Diffusion coefficient of a lattice gas whose particles have two internal states

Each site of an infinite chain is empty (0) or holds one particle, in state X or Y. Strings of adjacent sites change at these rates:
X0 ⇌ 0X: 2 both ways
X0 ⇌ 0Y: 1/2 forward, 1 back
0X ⇌ Y0: 1/2 forward, 1 back
In equilibrium the sites are independent, and 0, X, Y have probabilities 1/2, 1/3, 1/6. Particles are conserved, so there is no gap: if nothing else is conserved, hydrodynamics predicts that a wave of small wave number k relaxes at the rate Dk². Bound the Green–Kubo coefficient D.

Bounds are rounded outwards (lower ones down, upper ones up). Percentages come from the printed bounds, and the one after “at least” is rounded down.

The density is 1/2, and the particle number's variance per site is χ = 1/4. By the Varadhan–Spohn formula, Dχ is the infimum of ΣPc(d + δG)². The sum is over the forward moves, of probability P, rate c and particle displacement d, and δG is the change in any weighted count G of local patterns. G = 0 gives Dχ ≤ (1/6)(2) + (1/6)(1/2) + (1/6)(1/2) = 1/2, so D ≤ 2.

Upper bounds. Let N count a pattern, with * for any site. Scaling one count optimally removes b²/A, where b = ΣPc·d·δG and A = ΣPc·δG². For G = N(XY) − N(YX), the flux Pc splits by (d, δG) as (−1, −1): 1/108, (−1, 0): 11/216, (−1, 1): 5/216, (1, −1): 5/216, (1, 0): 61/216, (1, 1): 11/108, (1, 2): 1/108. The distinct gains from a pattern of up to 3 sites that contains no 0, alone or less its mirror image:
G | b | A | D ≤
N(XY) | 1/24 | 19/216 | 1.922
N(XXY) | 1/72 | 61/1944 | 1.976
N(XYY) | 1/144 | 31/1944 | 1.988
N(XY) − N(YX) | 1/12 | 7/36 | 1.858
N(XXY) − N(YXX) | 1/36 | 7/108 | 1.953
N(XYY) − N(YYX) | 1/72 | 7/216 | 1.977
Together, N(XY) − N(YX) and N(X*Y) − N(Y*X) have A = [[7,−4], [−4,11]]/36 and b = (1/12, 0). The weights −A⁻¹b = (−33/61, −12/61) remove b·A⁻¹b, and give D ≤ 1.820.

Lower bounds. Take other reversible rates a, of either sign, on the same moves, such that forward minus backward rates in a window equal h(window less its last site) − h(window less its first). Then ΣPa·δG = 0 for every G, and Cauchy–Schwarz gives Dχ ≥ (ΣPad)²/Σ(Pa²/c).
With each rule padded to 2 sites, take a = 1 for X0→0X, 1 for X0→0Y, −1 for 0X→Y0. Then h = 2[X] + 2[Y], where brackets test a pattern. So Dχ ≥ (1/2)²/(3/4), and D ≥ 4/3.
With each rule padded to 4 sites, take a = 12 for 0X00→00X0, 8 for 0X0X→00XX, 8 for 0X0Y→00XY, 8 for XX00→X0X0, 4 for XX0X→X0XX, 4 for XX0Y→X0XY, 8 for YX00→Y0X0, 4 for YX0X→Y0XX, 4 for YX0Y→Y0XY, 3 for 0X00→00Y0, 5 for 0X0X→00YX, 5 for 0X0Y→00YY, 2 for XX00→X0Y0, 4 for XX0X→X0YX, 4 for XX0Y→X0YY, 2 for YX00→Y0Y0, 4 for YX0X→Y0YX, 4 for YX0Y→Y0YY, −3 for 00X0→0Y00, −2 for 00XX→0Y0X, −2 for 00XY→0Y0Y, −5 for X0X0→XY00, −4 for X0XX→XY0X, −4 for X0XY→XY0Y, −5 for Y0X0→YY00, −4 for Y0XX→YY0X, −4 for Y0XY→YY0Y. Then h = 15[*X*] − 5[*XX] − 5[*XY] + 6[*Y*] + 4[*YX] + 4[*YY] + 2[X*X] + 2[X*Y] − 5[XX*] + 3[XXX] + 3[XXY] + 4[XY*] − 6[XYX] − 6[XYY] + 2[Y*X] + 2[Y*Y] − 5[YX*] + 3[YXX] + 3[YXY] + 4[YY*] − 6[YYX] − 6[YYY]. So Dχ ≥ (5/2)²/(15), and D ≥ 5/3.

Optimizing over all patterns, or all such rates, within a window:
sites | independent choices of a | D ≥ | D ≤ | seconds
2 | 1 | 1.333 | 1.858 | <0.01
3 | 1 | 1.333 | 1.817 | 0.01
4 | 4 | 1.666 | 1.805 | 0.05
5 | 8 | 1.666 | 1.802 | 0.6
6 | 29 | 1.749 | – | 0.5

So 1.749 ≤ D ≤ 1.802, a width of 2.9% of the upper bound. The uncorrelated estimate G = 0 is too high by at least 10%. With the same rates at other densities (a on 5 sites, G on 4):
density | bound from G = 0 | D ≥ | D ≤
1/10 | 2.000 | 1.933 | 1.965
1/4 | 2.000 | 1.833 | 1.909
3/4 | 2.000 | 1.499 | 1.682
9/10 | 2.000 | 1.399 | 1.594